The saturation field of the Hubbard model on the Laves graph

Spin-½ electrons move on an infinite three-dimensional lattice with sites A, B, C and D in each cell. Each cell's bonds, with the far end's cell offset in brackets, are A–B, A–C, A–D, B–C(1,0,0), C–D(0,1,0), D–B(0,0,1). Each site has three bonds.

  H = −Σ_bonds t T_ij + Σ_sites (U/2) q_i²,

with T_ij = Σ_σ (c†_iσ c_jσ + h.c.) and q_i = n_i − 1. Here t = 1 and U = 4. There is n = 1 electron per site. A field adds −ω times the total Sᶻ. What is the least ω = ω_c at which the state with all spins up is a ground state?

Bounds are rounded outwards (lower ones down, upper ones up), and Lanczos's values of Δ up. Percentages come from the printed bounds.

A lower bound on ω_c. The polarized state cannot hop, and is an eigenstate of H with energy 0 per site. If one flipped spin changes H by Δ, a dilute gas of them wins for ω < −Δ. Apply S⁻_A − S⁻_B − S⁻_C − S⁻_D, summed over the cells R with phase exp(ik·R) at k = (π, π, π). Lanczos's recursion from this state has the diagonal elements 0, 4, 4, 4, 4 and squared couplings 12, 8, 8, 8. Two vectors give Δ = 2 − √(4 + 12) ≤ −2.0000, and further ones −2.3548, −2.4450 and −2.4721.
A larger basis has every configuration, up to translation, that H reaches in a few steps from a flip within one site. With 88 of them, the lowest Δ is about −1.779 at k = (0, 0, 0), −2.091 at (0, 0, π/2), −2.201 at (0, 0, π), −2.259 at (π/2, π/2, −π/2), −2.223 at (2π/3, 2π/3, 2π/3), −2.353 at (π, π, π/2) and −2.445 at (π, π, π). At k = (π, π, π) the proved bounds are:
steps | configurations | ω_c is at least
1 | 16 | 2.0000
2 | 40 | 2.3548
3 | 88 | 2.4450
4 | 184 | 2.4721
6 | 516 | 2.4955
7 | 792 | 2.4976
The flip can also fall apart. A hole at k = (π, π, π) changes H by at most −1.0000, and a distant down electron at k = (0, 0, 0) by at most −1.0000, so ω_c ≥ 2, which is no better.

An upper bound. Spread the terms of one cell of H − ωSᶻ over equivalent places in a cluster operator h. The whole is then a positive sum of symmetric copies of h, so if all spins up is lowest in each, it is an exact ground state. The table has the least ω for which this was proved, with each type of term's total shared equally and with the shares optimized. All sites are equivalent. Sites are named by position, so B100 is site B of cell (1,0,0).
row | sites | bonds | equal weights | optimized | excess over 2.4976 | seconds
(a) | A000 B000 | 1 | 4.325 | 4.325 | 73% | <0.1
(b) | A000 B000 C000 | 2 | 4.295 | 3.773 | 51% | <0.1
(c) | A000 B000 C000 D000 | 3 | 4.681 | 3.465 | 39% | <0.1
(d) | A000 B000 C000 D000 B001 | 4 | 4.526 | 3.305 | 32% | 0.2
(e) | B000 A100 B100 C100 D100 D110 | 5 | 4.671 | 3.184 | 27% | 0.6
(f) | A000 B000 C000 D000 B001 D010 C100 | 6 | 4.419 | 3.134 | 25% | 2
(g) | A000 B000 A100 C100 A110 D110 B111 | 6 | 4.584 | 3.108 | 24% | 2

Row (a), with sites numbered from 1 as listed, has bonds 12. At ω = 4.33, take
  h = −6 T_12 + 8(q_1² + q_2²)/2 − 17.32(Sᶻ_1 + Sᶻ_2)/2.
All spins up has −8.66. With Sᶻ lower by ½, 1, 3/2, … the lowest levels exceed that by about 2.33, 0.01, 10.99, 17.32. So ω_c ≤ 4.33. The table's 4.325 has a separate certificate, not shown, with less rounded coefficients.

Row (b) has bonds 12 13. At ω = 3.78, take
  h = −6(T_12 + T_13)/2 + 5.772 q_1² + 2.228(q_2² + q_3²)/2 − 7.555 Sᶻ_1 − 7.565(Sᶻ_2 + Sᶻ_3)/2.
All spins up has −7.56. The levels exceed that by about 0.92, 0.01, 2.37, 3.47, 11.27, 15.12. So ω_c ≤ 3.78. The table's 3.773 has a separate certificate.

Row (d) has bonds 12 13 14 45. At ω = 3.31, take
  h = −3.214(T_12 + T_13)/2 − 2.236 T_14 − 0.55 T_45 + 4.751 q_1² + 1.536(q_2² + q_3²)/2 + 1.896 q_4² − 0.183 q_5² − 5.992 Sᶻ_1 − 3.515(Sᶻ_2 + Sᶻ_3)/2 − 3.107 Sᶻ_4 − 0.626 Sᶻ_5.
All spins up has −6.62. The levels exceed that by about 0.002, 0.004, 0.15, 0.54, 1.74, 2.11, 3.83, 4.61, 10.83, 13.24. So ω_c ≤ 3.31. The table's 3.305 has a separate certificate.

Row (e) has bonds 14 23 24 25 46. At ω = 3.19, take
  h = −3.768(T_14 + T_23 + T_25 + T_46)/4 − 2.232 T_24 + 1.419(q_1² + q_3² + q_5² + q_6²)/4 + 6.581(q_2² + q_4²)/2 − 3.962(Sᶻ_1 + Sᶻ_3 + Sᶻ_5 + Sᶻ_6)/4 − 8.798(Sᶻ_2 + Sᶻ_4)/2.
All spins up has −6.38. The levels exceed that by about 0.26, 0.005, 0.45, 0.57, 1.22, 1.41, 2.07, 2.27, 4.51, 5.48, 10.70, 12.76. So ω_c ≤ 3.19. The table's 3.184 has a separate certificate.

Row (g) is best, and equal weights reach only 4.295. Result: 2.4976 ≤ ω_c ≤ 3.108. So no larger complex can lie more than 0.6104 per flip below the best of the trial states. The upper bound comes from row (g), by a separate certificate that is not shown.